Ground state of 13 particles with the inverse-cube repulsion 1/r³ in a hard-walled disc

13 identical classical particles are confined to the disc ρ ≤ 1 in 2 dimensions. Each of the 78 pairs adds v = 1/r³, with r the straight-line distance. Enclose the lowest energy E₀ over all configurations.

Bounds, including the cost of any other n, are rounded outwards (lower ones down, upper ones up). Gaps come from the printed bounds.

The tangent in r² at r = 1.47 gives v ≥ 0.78702 − 0.21853r² (rounded outwards). All points lie in a ball of squared radius 1, so Σ_pairs r² ≤ 169, and E₀ ≥ 24.4. A regular 13-gon at ρ = 1 has the distances 0.479, 0.929, 1.326, 1.646, 1.87, 1.985. Unrounded, they give v = 9.120, 1.245, 0.4287, 0.2243, 0.1529, 0.1278, so E₀ ≤ 146.9.

The best of 600 numerical descents (one mirror line), with its particles grouped by ρ, and with distances and energies from the unrounded positions:
particles | ρ | azimuths φ (°) | nearest r | Σv within
3 | 0.381 | 43 162 282 | 0.62 to 0.65 | 10.465
10 | 1 | 0 36 73 108 144 181 217 252 289 325 | 0.61 to 0.62 | 53.017
Pairs between rows add 42.407. The total, verified and rounded up, gives E₀ ≤ 105.89.

Let K(x, x′) = Σ_m K_m(ρ, ρ′) cos m(φ − φ′). If each K_m is a positive semidefinite form in a few functions of ρ, then Σ_ij K, with i = j included, is a sum of squares. Subtracting it and sharing the one-body terms among the pairs gives E₀ ≥ 78 min [v − 2K(x, x′) + W(x) + W(x′)] with W = −K(x, x)/12. With functions adapted to the trial configuration above, a semidefinite program picks K at sampled positions, and the minimum is then bounded rigorously on small cells that cover all positions. Its dual, the relaxed optimum, is a pair distribution that no configuration need have. The table gives its (uncertified) particle count and mean ρ in zones cut midway between the rows above. Gaps are relative to 13a|v′(a)| = 169, with a = 0.613 the median nearest distance.
functions for m = 0, 1, … | relaxed optimum | lower bound | gap | seconds
3 1 1 1 | 0.02 at 0.23, 12.98 at 1 | 62.6 | 26% | 6.0
4 2 2 1 1 | 1.01 at 0.01, 11.99 at 1 | 78.3 | 16% | 5.6
5 3 3 2 2 1 1 1 1 | 2.87 at 0.38, 10.13 at 1 | 105.43 | 0.27% | 7.6
6 5 4 4 3 3 3 2 2 1 1 1 1 | 2.96 at 0.38, 10.04 at 1 | 105.71 | 0.11% | 8.7
8 7 6 6 5 5 4 4 4 3 3 2 2 2 1 1 1 1 | 3 at 0.38, 10 at 1 | 105.77 | 0.071% | 12

A harmonic costs nothing on a thin ring where its own sum vanishes. On the trial's largest row, the unrounded angles give Σ_ij cos m(φ − φ′) = 0.0001, 5×10⁻⁹, 0.02, 0.0008, 1×10⁻⁷, 0.001, 0.09, 1×10⁻⁵, 0.01, 99.61, 0.01, 2×10⁻⁵, 0.31, 0.01 for m = 1 to 14. Of the best kernel's gap of 0.12 (with shares from unrounded values), 60% is the trial's Σ_ij K, led by m = 3 (40%) and m = 7 (13%). Passing from sampled positions to whole cells loses 24%, and the rest is pairs above the minimum.

The number n of particles with ρ < 0.6875 is 3 in the trial and 3 in the best kernel's relaxed optimum. Once n is fixed, pairs with two, one or no particles there can have separate minima. For n = 3 a new kernel gives 3 × 1.37694 + 30 × 1.38509 + 45 × 1.33528 ≥ 105.77. One more kernel is made for n = 0 to 2 together and one for n = 4 to 13 together (27 s in all), and each n takes the best bound from any kernel, the earlier ones included:
n | E, at least
0 | 117.92
1 | 115.37
2 | 108.26
3 | 105.77
4 | 112.12
5 | 119.86
6 to 13 | 126.95
Every ground state thus has n = 3, and any other n costs at least 2.3 more. In all, 105.77 ≤ E₀ ≤ 105.89, a gap of 0.071% against the tangent's 48%.